Carrying a lower bound's operators from one molecule to another: 6 electrons in 4 orbitals of glycolic acid with its C3–O4 bond stretched to 1.40 Å

Glycolic acid (C₂H₄O₃, SMILES OCC(=O)O, with its heavy atoms numbered from the left), with its C3–O4 bond stretched from 1.20 to 1.40 Å. Its heavy atoms lie in the xy plane. We keep 6 electrons in 4 localized RHF/6-31G orbitals, and freeze the other 34. Filled in the mean field: 1 = p(O4), 2 = πz(C3–O4), 3 = σ(C3–O4). Empty: 4 = σ*(C3–O4).

Let a_p and b_p remove an up and a down electron from orbital p, and E_pq = a_p†a_q + b_p†b_q. Then H = Σ h_pq E_pq + ½ Σ (pq|rs) (E_pq E_rs − δ_qr E_ps) is defined by these rounded integrals, with h_pq = h_qp and (pq|rs) = (qp|rs) = (rs|pq). Any others are set to zero. That can drop small repulsion integrals, apart from their mean field, which we add to h. With that and the rounding, this H is only a model of the active space. Energies are in millihartree.
h11 = −3534, h22 = −3368, h33 = −4020, h44 = −2922, h13 = 4, h14 = −2, h34 = 554
(11|11) = 728, (11|22) = 596, (11|33) = 593, (11|44) = 578, (22|22) = 606, (22|33) = 579, (22|44) = 561, (33|33) = 778, (33|44) = 705, (44|44) = 686
(12|12) = 29, (13|13) = 46, (14|14) = 28, (23|23) = 53, (24|24) = 27, (34|34) = 189
(11|14) = 2, (11|34) = −162, (22|34) = −110, (33|34) = −51, (44|13) = −2, (44|34) = −52
(13|14) = −27, (23|24) = −13

E₀ is the lowest energy of this finite-basis H for 6 electrons with total spin 0. ⟨H⟩ is linear in the moments γ_pq = ⟨E_pq⟩ and Γ(pq|rs) = ⟨E_pq E_rs⟩ − δ_qr γ_ps, the spin-free one- and two-electron reduced density matrices (RDMs). As H is real, we can take the state to be real, with γ_pq = γ_qp and Γ(pq|rs) = Γ(rs|pq) = Γ(qp|sr). Minimizing ⟨H⟩ over all values of the moments that meet a chosen set of necessary conditions is a semidefinite program, and gives a lower bound (the variational 2-RDM method, or bootstrap).

Our operators are the excitations E_pq, the triplet excitations M_pq = √6 b_p†a_q, the singlet pairs S_pq = b_q a_p + b_p a_q, the triplet pairs T_pq = √6 a_q a_p, the hole pairs S† and T†, and c_p = √2 a_p and c†. The square roots only clear fractions. Averaging a state over all directions of its spin leaves γ and Γ unchanged, so we always do so, for trial states too. Then γ and Γ determine the averages of our operators' products. Normal ordering gives
⟨E_pq†E_rs⟩ = δ_pr γ_qs + Γ(qp|rs)
⟨M_pq†M_rs⟩ = 3δ_pr γ_qs − Γ(qp|rs) − 2Γ(qs|rp)
⟨S_pq†S_rs⟩ = Γ(pr|qs) + Γ(ps|qr)
⟨T_pq†T_rs⟩ = Γ(pr|qs) − Γ(ps|qr)
For holes, add 2δ_pq w_rs + 2δ_rs w_pq − δ_ps w_rq − δ_rq w_ps to each Γ(pq|rs), where w = δ − γ.

The N-representability conditions that we impose are:
- Sum rules, two for the number of electrons and one for the total spin: Σ γ_pp = 6, Σ_r Γ(pq|rr) = 5γ_pq and Σ_r Γ(pr|rq) = −γ_pq.
- Box bounds: 0 ≤ γ_pp ≤ 2, 0 ≤ Γ(pp|qq) ≤ 4, and any other γ is within ±1 and Γ within ±2.
- ⟨A†A⟩ ≥ 0 for each single operator A above.
- The square O†O has ⟨O†O⟩ ≥ 0 for every real combination O of the operators in a chosen basis, so that their moment matrix ⟨A†B⟩ is positive semidefinite. It has a block for each type of operator, and the constant 1 counts as type E. Complete blocks give the P (S, T), Q (S†, T†) and G (E, M) conditions. With only two holes, Q alone would already be exact.

This H is small enough to diagonalize, so we do that first. To make a trial state, we take the main kets of the exact lowest state, and optimize and round their amplitudes. This trial state, which we don't normalize, gives an upper bound. In its kets, pq creates the singlet pair a_p†b_q† + a_q†b_p†, and pp creates a_p†b_p†.
ψ = 100|11 22 33⟩ − 9|11 22 44⟩ − 2|11 33 44⟩ − 2|22 33 44⟩
Its energy is U ≈ −12934.057, and its correlation energy, counted from its first ket, is 18.1. The orbitals hold 2.00, 2.00, 1.98 and 0.02 electrons. By the gap we mean U minus the lower bound, and by a gain or loss a rise or fall of the lower bound. We also solve with complete blocks beforehand, and use that bound and E₀ to judge our progress and decide when to stop.

We start with an empty basis. The bound is then −14680.

At each step we look for single operators or small groups that would rule out the current minimizer, and shortlist them, mainly by cheap estimates that use ψ. We try each candidate by solving again, and keep the one that raises the bound most per operator. Those that we show or work through are picked afterwards: the winner, and a sample that favours large gains and violations. Choices are made before rounding, and ties or very near ties are broken arbitrarily. Gains, losses and computed bounds follow from the rounded gaps, so a very small gain or loss shows as zero. Moments, matrix entries, weights and other diagnostics are each rounded from unrounded values, so they can disagree in the last digits, or show as zero when small. Numbers are computed in floating point unless they are called proved. Proved bounds are rounded outwards, and the windows between them come from the printed numbers, as do percentages. By the minimizer we mean the optimal moments, taken near their analytic centre if they aren't unique.

In tables, O combines the new operators, and perhaps some already in the basis, so that its square has a negative average at the minimizer.

Steps 1 to 14, showing only what we keep:
step | gap | add | O | ⟨O†O⟩ | in ψ | gain
1 | 1746 | S13†, S14† | S13† − S14† | −8.0 | 0 | 521
2 | 1225 | M34, M43 | M34 − 0.6 M43 | −5.0 | 1.5 | 360
3 | 865 | M22 | M22 + M34 | −12 | <0.1 | 263
4 | 602 | S11, S22, S34, S44 | S34 − S44 − 0.8 S11 − 0.8 S22 | −34 | 4.9 | 273
5 | 329 | S33 | S11 + S22 + S33 | −12 | 12 | 142
6 | 187.3 | M33 | M33 + M34 | −1.8 | 0.05 | 25.4
7 | 161.9 | E23, E32 | E23 + E32 | −3.5 | 0.02 | 31.5
8 | 130.4 | E13, E31, E44 | E13 + E31 − E44 | −11 | 0.1 | 53.0
9 | 77.4 | S11† | S11† + S14† | −11 | <0.1 | 11.2
10 | 66.2 | S22† | S11† + S22† | −8.0 | 0.01 | 50.2
11 | 16.02 | S34† | S14† − S34† | −6.0 | 0 | 9.64
12 | 6.38 | M13 | M13 + M22 | −4.0 | <0.01 | 4.54
13 | 1.837 | S44† | S34† + 0.9 S11† + 0.1 S44† | −0.023 | 0.027 | 1.004
14 | 0.833 | S33† | S22† + S33† + 0.1 S44† | −0.038 | 0.0004 | 0.826

With 22 operators added, the gap is 0.007. We stop here, and accept this gap against the 0.007 that complete blocks would leave. We try removing each operator in turn, and drop 10 that add little. We keep these, with a gap of 0.007:
Block M: M13, M22, M33, M34, M43
Block S†: all but S12†, S23† and S24†

The dual solution is a certificate: it writes ⟨H⟩ as the bound plus nonnegative terms, such as weighted squares. A term's slack is its value in ψ, so the slacks add up to the gap and show where the bound, or ψ, falls short. In a tight certificate, an operator's square can therefore have a large weight only if the operator nearly annihilates ψ. A certificate's split into squares isn't unique, so squares that we quote in different places can come from different splits.

The sum-of-squares certificate for the conditions that we chose, rounded to rational numbers and verified in exact arithmetic, proves E₀ ≥ −12934.065. These are some of its main squares:
weight | operator | slack
281 | S33† − 0.84 S34† + 0.09 S44† | 0.001
253 | M33 − 0.63 M34 + 0.19 M22 + 0.06 M43 + … | 0.003
115 | M22 + 0.63 M34 − 0.06 M43 + … | 0.0001
12 | M34 − 0.09 M43 + … | <0.0001
To see why S33† and S44† go together, note that S33†|11 22 44⟩ = S44†|11 22 33⟩. These kets have amplitudes −9 and 100 in ψ, so they cancel in S33† + 0.09 S44†. Its square averages to 0 in ψ, against 0.032 for S33† alone.
Note that M34|11 22 44⟩ = −M43|11 22 33⟩. These kets have amplitudes −9 and 100 in ψ, so they cancel in M34 − 0.09 M43. Its square averages to 0 in ψ, against 0.048 for M34 alone.
Since M34 puts an electron into the nearly full σ(C3–O4), it nearly annihilates ψ, and its square averages to only 0.048 there.

With the trial state, we have proved −12934.065 ≤ E₀ ≤ −12934.056, a window of 0.009, or 0.050% of ψ's correlation energy. Our earlier diagonalization gave E₀ ≈ −12934.064, so the lower bound is off by 0.001 and the upper by 0.008.

The next molecule: The molecule CH₂OS (SMILES OC=S), with its O–C bond stretched from 1.32 to 3.00 Å. It lies in the xy plane. Bond lengths in Å: C–S 1.62. We keep 6 electrons in 4 localized RHF/6-31G orbitals, and freeze the other 26. Filled in the mean field: 1 = pz(O), 2 = π(C–S), 3 = σ(O–C). Empty: 4 = σ*(O–C–S). We choose molecules whose active orbitals, when localized, have the same pattern of σ and π bonds, if any. We number each one's orbitals to match the last as well as we can, by their integrals and mean-field density, and carry each operator over by those numbers. H now has these integrals:
h11 = −2463, h22 = −1611, h33 = −2144, h44 = −1806, h23 = −52, h24 = −204, h34 = −380
(11|11) = 771, (11|22) = 158, (11|33) = 482, (11|44) = 347, (22|22) = 413, (22|33) = 223, (22|44) = 300, (33|33) = 445, (33|44) = 383, (44|44) = 405
(12|12) = 2, (13|13) = 22, (14|14) = 13, (23|23) = 33, (24|24) = 78, (34|34) = 177
(11|23) = 71, (11|24) = 85, (11|34) = 218, (22|23) = −20, (22|24) = −62, (22|34) = −68, (33|23) = 16, (33|24) = 86, (33|34) = 85, (44|23) = −22, (44|24) = 62, (44|34) = −22
(12|13) = 6, (12|14) = 5, (13|14) = 17, (23|24) = −13, (23|34) = 71, (24|34) = 6

As before, we first diagonalize H, solve with complete blocks, and make a trial state:
ψ = 20|11 22 33⟩ − 11|11 22 44⟩ − 3|11 22 34⟩ − 2|11 24 33⟩ + |11 23 44⟩
Its energy is U ≈ −7564.541, and its correlation energy, counted from its first ket, is 96. The orbitals hold 2.00, 1.98, 1.52 and 0.50 electrons.

With the same 12 operators, the bound is −10368 and the gap is 2803. This is what removing some of them would lose, for the last H and for this one:
operator | loss before | loss now
M13 | 8.00 | 0
M33 | 40.3 | 0
M34 | 49.7 | 81
S11† | 328 | 142
S22† | 269.6 | 272
S33† | 211.6 | 230
S34† | 211.7 | 226

Step 1. The gap is 2803. We try 22 candidates, and show 10.
Slack in each block or other part of the certificate, leaving out any that rounds to zero: box bounds 2755, single operators 1, M 29, S† 18.
(a) The minimizer has Γ(22|24) = 2 (−0.13 in ψ; coefficient −124 in ⟨H⟩, counting every term with this moment), γ22 = 1.96, γ24 = −0.67, γ44 = 0.35, Γ(22|22) = 1.93, Γ(22|44) = 0.62 and Γ(24|42) = −0.31. For O = M22 + M24,
⟨O†O⟩ = [3γ22 − 3Γ(22|22)] + [3γ44 − 2Γ(22|44) − Γ(24|42)] + 2[3γ24 − 3Γ(22|24)] = 0.09 + 0.12 − 16.02 = −15.81, against 0.1 in ψ.
Adding M24 would constrain Γ(22|24), Γ(23|34), Γ(24|33), Γ(23|44) and 2 more, whose box-bound terms have slack 529 + 227 + 143 + 140 + 29 = 1068. It gains 891.
(b) The minimizer has Γ(23|43) = −2 (−0.08 in ψ; coefficient 142 in ⟨H⟩) and Γ(22|23) = 2 (−0.06 in ψ; coefficient −40 in ⟨H⟩). For A = E23, B = E34 and C = E22,
⟨A†A⟩ = γ33 + Γ(23|32) = 0.04
⟨A†B⟩ = Γ(23|43) = −2, ⟨B†B⟩ = γ44 + Γ(34|43) = 0.42
⟨A†C⟩ = γ23 + Γ(22|23) = 2.67, ⟨B†C⟩ = Γ(22|34) = 2, ⟨C†C⟩ = γ22 + Γ(22|22) = 3.89
So O = A + 0.9B − 0.6C has ⟨O†O⟩ = −7.2, against 2.1 in ψ.
Adding E22, E23 and E34 would constrain Γ(22|34), Γ(23|43) and Γ(22|23), whose box-bound terms have slack 303 + 273 + 148 = 724. They gain 442.
Gains from other candidates: M11 → 27; M21 → 23; M23 → 633; M32 → 486; M44 → 27; S22 and S24 → 255; S24† → 1086; T13† and T14† → 840.
We keep S24†, which puts a singlet pair into π(C–S) and σ*(O–C–S). Note that S24†|11 24 33⟩ = −S44†|11 22 33⟩. These kets have amplitudes −2 and 20 in ψ, so they cancel in S24† − 0.1 S44†. Its square averages to 0 in ψ, against 0.029 for S24† alone. The new certificate has S24† in the square of S24† − 0.73 S22† + 0.32 S33† − 0.18 S44† + …, with weight 112, and its cross terms with S24† supply all of the coefficient 142 of Γ(23|43) in ⟨H⟩.

Step 2. The gap is 1717. We try 23 candidates, and show 12.
(a) The minimizer has Γ(22|34) = 2 (−0.19 in ψ; coefficient −136 in ⟨H⟩) and Γ(23|42) = −1.42 (0.08 in ψ; coefficient −26 in ⟨H⟩). For A = T24†, B = T23† and C = T34†,
⟨A†A⟩ = 6 − 3γ22 − 3γ44 + Γ(22|44) − Γ(24|42) = 0
⟨A†B⟩ = −3γ34 + Γ(22|34) − Γ(23|42) = 3.67, ⟨B†B⟩ = 6 − 3γ22 − 3γ33 + Γ(22|33) − Γ(23|32) = 0
⟨A†C⟩ = −3γ23 + Γ(23|44) − Γ(24|43) = 1.72, ⟨B†C⟩ = 3γ24 + Γ(23|34) − Γ(24|33) = −0.39, ⟨C†C⟩ = 6 − 3γ33 − 3γ44 + Γ(33|44) − Γ(34|43) = 0
So O = A − 0.9B − 0.5C has ⟨O†O⟩ = −8.7, against 0 in ψ.
Adding T23†, T24† and T34† would constrain Γ(23|34), Γ(22|34), Γ(23|44) and Γ(24|33), whose box-bound terms have slack 229 + 193 + 144 + 3 = 569. They gain 996.
(b) The minimizer has Γ(11|34) = −2 (−0.18 in ψ; coefficient 436 in ⟨H⟩), γ33 = 1.43, γ34 = −0.08, γ44 = 0.78, Γ(11|33) = 2.85, Γ(11|44) = 1.55, Γ(13|31) = −1.43, Γ(13|41) = 1.92 and Γ(14|41) = −0.78. For O = M13 − M14,
⟨O†O⟩ = [3γ33 − 2Γ(11|33) − Γ(13|31)] + [3γ44 − 2Γ(11|44) − Γ(14|41)] − 2[3γ34 − 2Γ(11|34) − Γ(13|41)] = 0.02 + 0.02 − 3.68 = −3.64, against 0 in ψ.
Adding M14 would constrain Γ(11|34), whose box-bound term has slack 532. It gains 181.
(c) The minimizer has Γ(23|34) = −2 (0.12 in ψ; coefficient 142 in ⟨H⟩), Γ(24|33) = −2 (−0.28 in ψ; coefficient 172 in ⟨H⟩), Γ(22|44) = 1.33, Γ(24|42) = −0.39 and Γ(33|33) = 1.31. For O = M24 − M33,
⟨O†O⟩ = [3γ44 − 2Γ(22|44) − Γ(24|42)] + [3γ33 − 3Γ(33|33)] + 2[2Γ(23|34) + Γ(24|33)] = 0.07 + 0.36 − 12.00 = −11.57, against 0.1 in ψ.
Adding M24 would constrain Γ(23|34), Γ(23|44), Γ(24|34) and Γ(24|33), whose box-bound terms have slack 229 + 144 + 23 + 3 = 399. It gains 280.
Gains from other candidates: E11, E22 and E23 → 335; E32 and E34 → 116; M11 → 52; M12 → 69; M12, M21 and M31 → 148; M44 → 52; S23† → 326; T13† and T14† → 855; T23† and T24† → 855.
We keep T13† and T14†. The new certificate has T13† in the square of T13† + 0.05 T14†, with weight 2657, and its cross terms with T13† supply 268 of the coefficient 436 of Γ(11|34) in ⟨H⟩.

Step 3. The gap is 862. We try 22 candidates, and show 8.
Terms with most slack, taking at most one from each block: 108(2 + Γ(23|34)) has 229; 120(2 + Γ(11|23)) has 225; 72(2 − Γ(22|23)) has 148.
(a) The minimizer has Γ(12|13) = −2 (0.00 in ψ; coefficient 12 in ⟨H⟩), γ11 = 1.88, γ22 = 1.92, γ33 = 1.54, Γ(11|11) = 1.76, Γ(22|33) = 2.92 and Γ(23|32) = −1.46. For O = S11† + S23†,
⟨O†O⟩ = [4 − 4γ11 + 2Γ(11|11)] + [2 − γ22 − γ33 + Γ(22|33) + Γ(23|32)] + 4Γ(12|13) = 0.00 + 0.00 − 8.00 = −8.00, against 0.01 in ψ.
Adding S23† would constrain Γ(23|34), Γ(22|23), Γ(12|13), Γ(24|34) and Γ(24|33), whose box-bound terms have slack 229 + 148 + 24 + 23 + 3 = 427. It gains 230.
(b) The minimizer has Γ(23|34) = −2 (0.12 in ψ; coefficient 142 in ⟨H⟩) and Γ(34|43) = −0.17. For O = E23 + 0.7 E43,
⟨O†O⟩ = [γ33 + Γ(23|32)] + 0.49[γ33 + Γ(34|43)] + 1.4Γ(23|34) = 0.08 + 0.67 − 2.80 = −2.05, against 0.95 in ψ.
Adding E23 and E43 would constrain Γ(23|34), whose box-bound term has slack 229. They gain 173.
(c) The minimizer has Γ(24|33) = −2 (−0.28 in ψ; coefficient 172 in ⟨H⟩), γ44 = 0.66, Γ(22|44) = 1.24, Γ(24|42) = −0.51 and Γ(33|33) = 1.47. For O = M24 − M33,
⟨O†O⟩ = [3γ44 − 2Γ(22|44) − Γ(24|42)] + [3γ33 − 3Γ(33|33)] + 2[2Γ(23|34) + Γ(24|33)] = 0.01 + 0.21 − 12.00 = −11.78, against 0.1 in ψ.
Adding M24 would constrain Γ(23|34), Γ(23|44), Γ(24|34) and Γ(24|33), whose box-bound terms have slack 229 + 144 + 23 + 3 = 399. It gains 296.
Gains from other candidates: E11, E22 and E23 → 367; E11, E22 and E32 → 320; M11, M23 and M32 → 252; M12 → 55; T24 and T34 → 67.
We keep M24, which moves an electron from σ*(O–C–S) to π(C–S) and flips its spin. Since M24 puts an electron into the nearly full π(C–S), it nearly annihilates ψ, and its square averages to only 0.011 there. The new certificate has M24 in the square of M24 − 0.41 M33 + 0.35 M34 + 0.21 M22 + …, with weight 80, and its cross terms with M24 supply 66 of the coefficient 172 of Γ(24|33) in ⟨H⟩.

Step 4. The gap is 566. We try 22 candidates, and show 6.
Slack by part: box bounds 548, M 13, S† 5.
Terms with most slack: 130(2 + Γ(11|23)) has 244; 64(2 − Γ(22|23)) has 132; 40(2 − Γ(24|33)) has 91.
The off-diagonal moments that lower the minimizer's energy most, relative to ψ, are Γ(11|24) = −2 (−0.27 in ψ; coefficient 170 in ⟨H⟩), Γ(11|23) = −2 (−0.12 in ψ; coefficient 142 in ⟨H⟩) and Γ(23|34) = −1.01 (0.12 in ψ; coefficient 142 in ⟨H⟩).
add | O | ⟨O†O⟩ | in ψ | gain
E11, E22, E32 | E32 + 0.8 E11 − 0.8 E22 | −5.8 | 0.39 | 282
E12, E31 | E12 + 0.9 E31 | −3.1 | 0.39 | 21
M11 | M24 − 0.8 M11 | −0.68 | 0.011 | 7
M23 | M22 + M23 | −14 | 0.1 | 243
M32 | M22 + 0.9 M32 | −10 | 1.5 | 200
S23† | S22† − S23† | −9.1 | 0.01 | 274
We keep S23†, which puts a singlet pair into π(C–S) and σ(O–C).

Steps 5 and 6, showing only what we keep:
step | gap | add | O | ⟨O†O⟩ | in ψ | gain
5 | 292.2 | T12† | T12† + T13† | −6.6 | 0 | 230.6
6 | 61.6 | M11 | M11 − M24 | −6.5 | 0.01 | 59.8

With 7 operators added, the gap is 1.843. We stop here, and accept this gap against the 1.843 that complete blocks would leave. We try removing each operator in turn, and drop M13, which adds little. The gap is then 1.843.

The sum-of-squares certificate for the conditions that we chose, rounded to rational numbers and verified in exact arithmetic, proves E₀ ≥ −7566.385. These are some of its main squares:
weight | operator | slack
172 | S22† − 0.55 S24† − 0.28 S23† + 0.11 S44† + … | 0.81
144 | S23† − 0.68 S24† − 0.2 S33† + … | 0.01
116 | S34† − 0.21 S24† − 0.13 S44† + 0.04 S33† | 0.11
55 | M33 + 0.76 M22 − 0.59 M34 − 0.51 M24 + … | 0.69
Note that S23†|11 23 44⟩ = −S33†|11 22 44⟩. These kets have amplitudes 1 and −11 in ψ, so they cancel in S23† − 0.091 S33†. Its square averages to less than 0.000001 in ψ, against 0.0073 for S23† alone.

With the trial state, we have proved −7566.385 ≤ E₀ ≤ −7564.540, a window of 1.845, or 1.9% of ψ's correlation energy. Our earlier diagonalization gave E₀ ≈ −7566.384, so the lower bound is off by 0.001 and the upper by 1.844.

The next molecule: Formyl chloride (CHClO, SMILES O=CCl), with its C–Cl bond stretched from 1.74 to 2.40 Å. Bond lengths in Å: O–C 1.18. We keep 6 electrons in 4 localized RHF/6-31G orbitals, and freeze the other 26. Filled in the mean field: 1 = s(Cl), 2 = π(O–C), 3 = σ(C–Cl). Empty: 4 = σ*(O–C–Cl). H now has these integrals:
h11 = −2700, h22 = −2164, h33 = −2226, h44 = −1896, h12 = −18, h13 = −194, h14 = −79, h23 = 66, h24 = −33, h34 = −70
(11|11) = 589, (11|22) = 173, (11|33) = 421, (11|44) = 307, (22|22) = 682, (22|33) = 254, (22|44) = 413, (33|33) = 448, (33|44) = 391, (44|44) = 478
(12|12) = 3, (13|13) = 65, (14|14) = 34, (23|23) = 16, (24|24) = 100, (34|34) = 117
(11|12) = −9, (11|13) = −18, (11|14) = −15, (11|23) = 29, (11|24) = 49, (11|34) = 128, (22|12) = 9, (22|13) = 16, (22|14) = 18, (22|23) = −5, (22|24) = −141, (22|34) = −95, (33|12) = 7, (33|13) = 41, (33|14) = 29, (33|23) = −5, (33|24) = 62, (33|34) = 29, (44|12) = 9, (44|13) = 24, (44|14) = 27, (44|23) = −32, (44|24) = 33, (44|34) = −79
(12|13) = 13, (12|14) = 10, (12|23) = −2, (12|34) = −5, (13|14) = 46, (13|23) = −3, (13|24) = 4, (13|34) = −2, (14|23) = −5, (14|24) = 5, (14|34) = −9, (23|24) = −22, (23|34) = 37, (24|34) = −6

As before, we first diagonalize H, solve with complete blocks, and make a trial state:
ψ = 500|11 22 33⟩ − 82|11 22 44⟩ − 42|11 33 44⟩ − 20|11 22 34⟩ − 11|13 22 44⟩ − 7|22 33 44⟩ + 6|11 23 44⟩ + 5|14 22 33⟩ + 4|11 24 33⟩
Its energy is U ≈ −9265.337, and its correlation energy, counted from its first ket, is 28. The orbitals hold 2.00, 1.99, 1.94 and 0.07 electrons.

With the same 18 operators, the bound is −9704 and the gap is 439. This is what removing some of them would lose, for the last H and for this one:
operator | loss before | loss now
M22 | 1.30 | 0
S13† | 56.4 | 262
S22† | 661 | 515
S23† | 411 | 240
S33† | 634 | 561
S34† | 212.3 | 450
T12† | 277.1 | 102
T13† | 877 | 122

Step 1. The gap is 439. We try 24 candidates, and show 8.
Off the diagonal, the energy is lowered most by γ13 = 1 (0.01 in ψ; coefficient −388 in ⟨H⟩), Γ(14|33) = −2 (0.04 in ψ; coefficient 58 in ⟨H⟩), Γ(12|22) = −2 (0.00 in ψ; coefficient 18 in ⟨H⟩) and Γ(11|12) = 2 (0.00 in ψ; coefficient −18 in ⟨H⟩).
add | O | ⟨O†O⟩ | in ψ | gain
E21, E23 | E21 + E23 | −2.0 | 0.03 | 81
M12 | M11 + M12 | −12 | <0.1 | 125
M13 | M13 − M22 | −6.0 | <0.01 | 253
M21 | M11 + M21 | −12 | <0.1 | 108
M31 | M11 + M31 | −5.8 | 0.12 | 226
S12† | S11† − S12† | −8.0 | <0.01 | 231
T14, T24 | T14 − T24 | −7.6 | 0.38 | 10
T34† | T12† + T34† | −8.0 | 0 | 62
We keep M13, which moves an electron from σ(C–Cl) to s(Cl) and flips its spin.

Step 2. The gap is 186.4. We try 22 candidates, and show 7.
Slack by part: box bounds 186.
Terms with most slack: 18(2 + Γ(12|22)) has 36; 18(2 − Γ(11|12)) has 36.
Off the diagonal, the energy is lowered most by γ14 = 0.40 (0.02 in ψ; coefficient −158 in ⟨H⟩), Γ(12|22) = −2 (0.00 in ψ; coefficient 18 in ⟨H⟩) and Γ(11|12) = 2 (0.00 in ψ; coefficient −18 in ⟨H⟩).
add | O | ⟨O†O⟩ | in ψ | gain
M12 | M11 + M12 | −12 | <0.1 | 89.9
M14 | M14 − M22 | −4.8 | 0.01 | 29.4
M21 | M11 + M21 | −12 | <0.1 | 53.9
M32 | M13 + M32 | −12 | 0.2 | 12.0
M42 | M13 + 0.3 M42 | −0.68 | 0.52 | 9.6
S12† | S11† − S12† | −8.0 | <0.01 | 126.1
T34† | T12† + T34† | −8.0 | 0 | 54.3
We keep S12†, which puts a singlet pair into s(Cl) and π(O–C).

Steps 3 and 4, showing only what we keep:
step | gap | add | O | ⟨O†O⟩ | in ψ | gain
3 | 60.3 | T34† | T12† + T34† | −8.0 | 0 | 36.3
4 | 24.03 | T23† | T13† + T23† | −8.0 | 0 | 23.99

With 4 operators added, the gap is 0.040. We stop here, and accept this gap against the 0.040 that complete blocks would leave. We try removing each operator in turn, and drop M11, M13, M22, M24, M33, M34 and M43, which add little. The gap is then 0.040.

The sum-of-squares certificate for the conditions that we chose, rounded to rational numbers and verified in exact arithmetic, proves E₀ ≥ −9265.377. These are some of its main squares:
weight | operator | slack
699 | S13† + 0.18 S14† + 0.09 S33† + 0.04 S11† + … | 0.002
582 | S12† + 0.08 S23† + … | 0.036
515 | S11† − 0.05 S14† + 0.04 S34† + 0.03 S33† + … | 0.001
403 | S14† + 0.12 S34† − 0.03 S33† + … | <0.0001

With the trial state, we have proved −9265.377 ≤ E₀ ≤ −9265.336, a window of 0.041, or 0.15% of ψ's correlation energy. Our earlier diagonalization gave E₀ ≈ −9265.37699, so the lower bound is off by 0.00001 and the upper by 0.04099.

Here is a summary, with the gap that each H has if we give it the final basis, or complete blocks:
molecule | gap at first | added | dropped | kept | gap then | with the final basis | with complete blocks
1 | 1746 | 22 | 10 | 12 | 0.007 | 0.007 | 0.007
2 | 2803 | 7 | 1 | 18 | 1.843 | 1.843 | 1.843
3 | 439 | 4 | 7 | 15 | 0.040 | 0.040 | 0.040